Heat-bath dynamics of a binary source with two bits of memory

A doubly infinite stationary sequence of bits continues with a 1 after 00, 01, 10 and 11 with probabilities 2/3, 1/4, 2/3 and 1/2. At rate 1 each site is redrawn given all the others. Bound the generator's gap Δ in equilibrium.

All bounds are rounded outwards (lower ones down, upper ones up), and net rates are rounded down. The percentage width comes from the printed bounds, as does the percentage after “at least”, which is rounded down.

Minus the generator is H = Σhᵢ, with projectors hᵢ = 1 − (conditional average over site i). In each context, with a dot for that site, the odds of 0:1 are
2:9 in 00·00 00·01 10·00 10·01
2:1 in 00·10 01·00 01·01 01·11 10·10 11·10
2:3 in 00·11 10·11 11·00 11·01 11·11
6:1 in 01·10

Path coupling gives Δ ≥ κ if a one-site difference between two copies always heals faster, by κ, than it spreads. It spreads to a neighbour at the difference of that neighbour's two flip rates. The worst contexts, one for each net rate:
context | healing rate | spreading rates at offsets −2,−1,1,2 | net
0000·0100 | 1 | 0, 16/33, 4/21, 0 | 25/77
0000·0110 | 1 | 0, 16/33, 4/15, 0 | 41/165
0101·1010 | 1 | 4/21, 12/55, 12/55, 4/21 | 0.182
0000·1010 | 1 | 0, 12/55, 16/33, 4/21 | 41/385
0000·0000 | 1 | 0, 16/33, 16/33, 0 | 1/33
So Δ ≥ 1/33. Taking each rate at its worst over all contexts, as Dobrushin does, leaves 1 − 4/15 − 16/33 − 16/33 − 4/15, which fails.

On 2 free sites (in parentheses) between fixed ones, the nonzero blocks of H are
00(00,01,10,11)00 (and 3 more with this spectrum): [[54,−27,−27,0], [−6,17,0,−11], [−6,0,17,−11], [0,−22,−22,44]]/33, eigenvalues 0, 17/33, 49/33, 2
00(00,01,10,11)10 (and 3 more with this spectrum): [[1330,−385,−945,0], [−770,1463,0,−693], [−210,0,375,−165], [0,−462,−990,1452]]/1155, characteristic polynomial x(x − 2)(385x² − 770x + 369), eigenvalues 0, 0.796, 1.20, 2
00(00,01,10,11)11 (and 3 more with this spectrum): [[234,−99,−135,0], [−66,165,0,−99], [−30,0,85,−55], [0,−66,−110,176]]/165, characteristic polynomial x(x − 2)(275x² − 550x + 259), eigenvalues 0, (55 − 4√11)/55, (55 + 4√11)/55, 2
01(00,01,10,11)10 (and 3 more with this spectrum): [[2,−1,−1,0], [−2,3,0,−1], [−2,0,3,−1], [0,−2,−2,4]]/3, eigenvalues 0, 1 (×2), 2

On 3 free sites, the slowest blocks of H are
00(000,001,010,011,100,101,110,111)00 (and 3 more with this spectrum): [[2835,−945,−945,0,−945,0,0,0], [−210,1540,0,−385,0,−945,0,0], [−210,0,980,−385,0,0,−385,0], [0,−770,−770,2233,0,0,0,−693], [−210,0,0,0,1540,−945,−385,0], [0,−210,0,0,−210,585,0,−165], [0,0,−770,0,−770,0,2233,−693], [0,0,0,−462,0,−990,−462,1914]]/1155, eigenvalues 0, 0.475, (49 − √281)/30, 1.34, 1.41, …
00(000,001,010,011,100,101,110,111)10 (and 3 more with this spectrum): [[2275,−385,−945,0,−945,0,0,0], [−770,2408,0,−693,0,−945,0,0], [−210,0,760,−165,0,0,−385,0], [0,−462,−990,2145,0,0,0,−693], [−210,0,0,0,980,−385,−385,0], [0,−210,0,0,−770,1365,0,−385], [0,0,−770,0,−770,0,1925,−385], [0,0,0,−462,0,−770,−770,2002]]/1155, eigenvalues 0, 0.523, 1.02, 1.39, 1.64, …

A short certificate, checked exactly, is M = 0.5{h₁,h₂} + 0.5{h₂,h₃} + {h₁,h₃} + ΣᵢΣ_P aᵢ(P) Pᵢ ≥ 0, where h = ΣP, with one projector P for each context:
context | a₁, a₂, a₃ | 1 − Σa
00·00 | 0.15, 0.43, 0.13 | 0.29
00·01 | 0.13, 0.37, 0.21 | 0.29
00·10 | 0.45, 0.27, −0.01 | 0.29
00·11 | 0.55, 0.1, 0.06 | 0.29
01·00 | −0.02, 0.27, 0.46 | 0.29
01·01 | 0.04, 0.25, 0.42 | 0.29
01·10 | 0.25, 0.23, 0.23 | 0.29
01·11 | 0.32, 0.13, 0.26 | 0.29
10·00 | 0.21, 0.37, 0.13 | 0.29
10·01 | 0.14, 0.44, 0.13 | 0.29
10·10 | 0.42, 0.25, 0.04 | 0.29
10·11 | 0.52, 0.09, 0.1 | 0.29
11·00 | 0.07, 0.1, 0.54 | 0.29
11·01 | 0.1, 0.09, 0.52 | 0.29
11·10 | 0.26, 0.13, 0.32 | 0.29
11·11 | 0.35, 0, 0.36 | 0.29
The anticommutators have total weight 1 at each distance up to 2, as in H², and farther terms commute and have products ≥ 0. So the translates of M add up to at most H² − 0.29H, and Δ ≥ 0.29.

The transfer matrix on 00, 01, 10, 11 is [[4,8,0,0], [0,0,9,3], [4,8,0,0], [0,0,6,6]]/12. From (2x + 1)x(3x − 1)(x − 1) = 0 its top eigenvalue is 1, with left vector (1, 2, 2, 1) and right (1, 1, 1, 1). So P(000) = 1/18, P(001) = 1/9, P(010) = 1/4, P(011) = 1/12, P(100) = 1/9, P(101) = 2/9, P(110) = 1/12, P(111) = 1/12.

Upper bounds. A test function Σₓe^(ikx)uₓ gives Δ ≤ f/S, its Dirichlet form over its variance, per site. Below, [w] is 1 where the string w occurs and 0 elsewhere. For u = [0] at k = π, f sums probability × rate × |change|² over one direction of each move that contributes: 0(1→0)0 1/4 × 2/11 × 1; 0(1→0)10 1/24 × 2/3 × 1; 0(1→0)11 1/24 × 2/5 × 1; 01(1→0)0 1/24 × 2/3 × 1; 01(1→0)10 1/48 × 6/7 × 1; 01(1→0)11 1/48 × 2/3 × 1; 11(1→0)0 1/24 × 2/5 × 1; 11(1→0)10 1/48 × 2/3 × 1; 11(1→0)11 1/48 × 2/5 × 1. S is the Fourier sum of the covariances at all distances. The best few distinct bounds from each length of string, with k the best multiple of π/2 or π/3 for each u:
u | mean | covariance at distance 0, 1, … | k | S | f | Δ ≤
[0] | 1/2 | 1/4, −1/12, 1/18 | π | 5/8 | 29/154 | 116/385
[00] | 1/6 | 5/36, 1/36, −1/108 | 2π/3 | 31/234 | 133/990 | 1.02
[01] | 1/3 | 2/9, −1/9, 1/18 | π | 2/3 | 1921/6930 | 0.416
[010] | 1/4 | 3/16, −1/16, 1/16 | π | 17/32 | 185/924 | 0.377
[101] | 2/9 | 14/81, −4/81, 5/81 | π | 14/27 | 0.2142 | 0.414
[0101] | 1/6 | 5/36, −1/36, 1/18, −1/36 | π | 5/12 | 829/3780 | 0.527
Optimizing u on 3, 4, 5, 7, 9 sites (4, 8, 16, 64, 256 parameters, 0.8 s) gives Δ ≤ 0.29856, 0.29842, 0.29840, 0.29839, 0.29839 at k = π.

Lower bounds. Let εₘ be the least nonzero level of m consecutive terms with the worst fixed boundary. Terms more than 2 apart commute, so their products are ≥ 0, and ‖h‖ ≤ 1. Squaring the block and adding its translates, as Knabe did, then gives Δ ≥ (mεₘ − 2²)/(m − 2), which no length below makes positive. More flexibly, a semidefinite program makes Σᵢⱼhᵢhⱼ/(m − |i − j|) − γΣhᵢ/m + Y⊗1 − 1⊗Y ≥ 0 on the block, where Y acts on the excited states of m − 1 terms, within each class of strings that they connect. Over all translates Y cancels and only distant products are missing, so H² ≥ γH and Δ ≥ γ.
m | largest matrix | εₘ ≥ | that boundary | unknowns in Y | γ | seconds
3 | 8 | 0.4747 | 00…00 | 96 | 0.2942 | 0.09
4 | 16 | 0.4117 | 00…00 | 448 | 0.29756 | 0.2
5 | 32 | 0.3896 | 00…00 | 1920 | 0.29799 | 3
6 | 64 | 0.3670 | 00…00 | – | not run | 0.04
7 | 128 | 0.3547 | 00…00 | – | not run | 0.2
8 | 256 | 0.3441 | 00…00 | – | not run | 0.8

What mattered at m = 5. Each version of that inequality is limited by a worst block state (uncertified), whose products at distance 0, 1, … add up to about the best γ, in units of its energy. With Y = 0 it has 14.0, 22.5, 27.0, 22.5, 14.0% of its energy on successive terms (averaged over degenerate states), whereas Y forces equal shares.
version | % of its energy in the leading contexts | products by distance | γ
Y = 0 | 01·10: 11, 00·10: 11, 01·00: 11, 01·01: 9, the rest: 58 | 1.000, −0.573, −0.252, 0.001, ≈0 | 0.175
no products beyond distance 2 | 01·10: 11, 01·01: 11, 10·10: 11, 01·11: 8, the rest: 59 | 1.000, −0.457, −0.246 | 0.29749
full | 01·10: 11, 01·01: 11, 10·10: 11, 01·11: 8, the rest: 59 | 1.000, −0.457, −0.245, 0.0002, ≈0 | 0.29799

So 0.29799 ≤ Δ ≤ 0.29839, a width of 0.13% of the upper bound. The level ε₈ exceeds Δ by at least 15%.